Temple and Schur bounds for Ni₃Cu₂ as a cubane with a dangling site

Sites 1, 2, 3 are Ni²⁺ (s = 1); sites 4, 5 are Cu²⁺ (s = 1/2). H = Σ J Sᵢ·Sⱼ over 7 bonds (model values, cm⁻¹):
J = 60 on 4–5
J = 20 on 1–4, 2–4, 3–4
J = −4 on 1–2, 2–3
J = −3 on 1–3
Bound E(S), the lowest energy of total spin S, and find the ground state's spin.

Bounds are rounded outwards (lower ones down, upper ones up), and the squared elements w and the terms of Schur's sum are rounded up. Errors and differences come from the printed numbers.

With S(…) summing spins, H is H₀ = −3 S₁·S₃ − 4 S(1,3)·S₂ + 20 S(1,2,3,5)·S₄ plus V = 40 S₄·S₅. If S(1,3), S(1,2,3) and S(1,2,3,5) have spins a, b and c, H₀ has Kambe's levels ε = 0.5 a(a+1) − 2 b(b+1) − 10 c(c+1) + 10 S(S+1) + 2.5. Also 40 S₄·S₅ ≥ −40×(1/2)×(1/2 + 1) = −30.

By Weyl, a sector's nth level is at least its nth ε − 30; ρ is this bound for n = 2. Its first Kambe state has ⟨H⟩ = η ≥ E, where each bond of V adds J × projection factors × the dot product of the groups it joins. V's squared elements w to other states follow from 6j symbols, and only nonzero ones are listed. Temple gives E ≥ η − Σw/(ρ − η) if η < ρ. The Schur complement gives E ≥ L if L < ρ and Σ w/(ε − 30 − L) ≤ η − L.

S = 3, 4 multiplets: (a, b, c) = (2, 3, 7/2) at ε = −56, (2, 3, 5/2) at 14, (1, 2, 5/2) at 24, (2, 2, 5/2) at 26.
  η = −56 + 40×(1/7)×(−9/4) = −482/7, between −68.8572 and −68.8571, and ρ = −16.
  To (2, 3, 5/2) at 14: w = 40²×12/49 < 391.84
  Temple: E ≥ −68.8572 − 391.84/52.8571 ≥ −76.28.
  Schur: L = −75.45 works, as 391.84/59.45 ≤ 6.5911 ≤ 6.5928.

S = 2, 8 multiplets: (a, b, c) = (2, 3, 5/2) at ε = −46, (1, 2, 5/2) at −36, (2, 2, 5/2) at −34, (1, 2, 3/2) at 14, …
  η = −46 + 40×(−1/7)×(−7/4) = −36, and ρ = −66.
  Every w vanishes, so η is a level, but only E ≥ ρ follows.

S = 1, 9 multiplets: (a, b, c) = (1, 2, 3/2) at ε = −26, (2, 2, 3/2) at −24, (0, 1, 3/2) at −19, (1, 1, 3/2) at −18, …
  η = −26 + 40×(−1/5)×(−5/4) = −16, and ρ = −54.
  Every w vanishes, so η is a level, but only E ≥ ρ follows.

S = 0, 4 multiplets: (a, b, c) = (0, 1, 1/2) at ε = −9, (1, 1, 1/2) at −8, (2, 1, 1/2) at −6, (1, 0, 1/2) at −4.
  η = −9 + 40×(−1/3)×(−3/4) = 1, and ρ = −38.
  Every w vanishes, so η is a level, but only E ≥ ρ follows.

Diagonalization certifies −73.7201 ≤ E(3) ≤ −73.7200. Errors from that upper end, relative to η − E ≈ −68.8571 + 73.72 = 4.8629, with Schur and Ritz keeping the lowest Kambe states exactly:
  Weyl: ≥ −86 (253%)
  Temple: ≥ −76.28 (53%)
  1 state: ≥ −75.45 (36%), ≤ −68.8571 (100%)
  2 states: ≥ −73.7201 (<0.01%), ≤ −73.7200 (<0.01%)
Second-order perturbation theory, −68.8571 − 391.84/70 ≈ −74.45, is too low by 15% of η − E.

For other spins Weyl gives E(4) ≥ −6 from (2, 3, 7/2). So S = 3 is lowest, by between −66 + 73.72 = 7.72 and −36 + 73.7201 = 37.7201 cm⁻¹.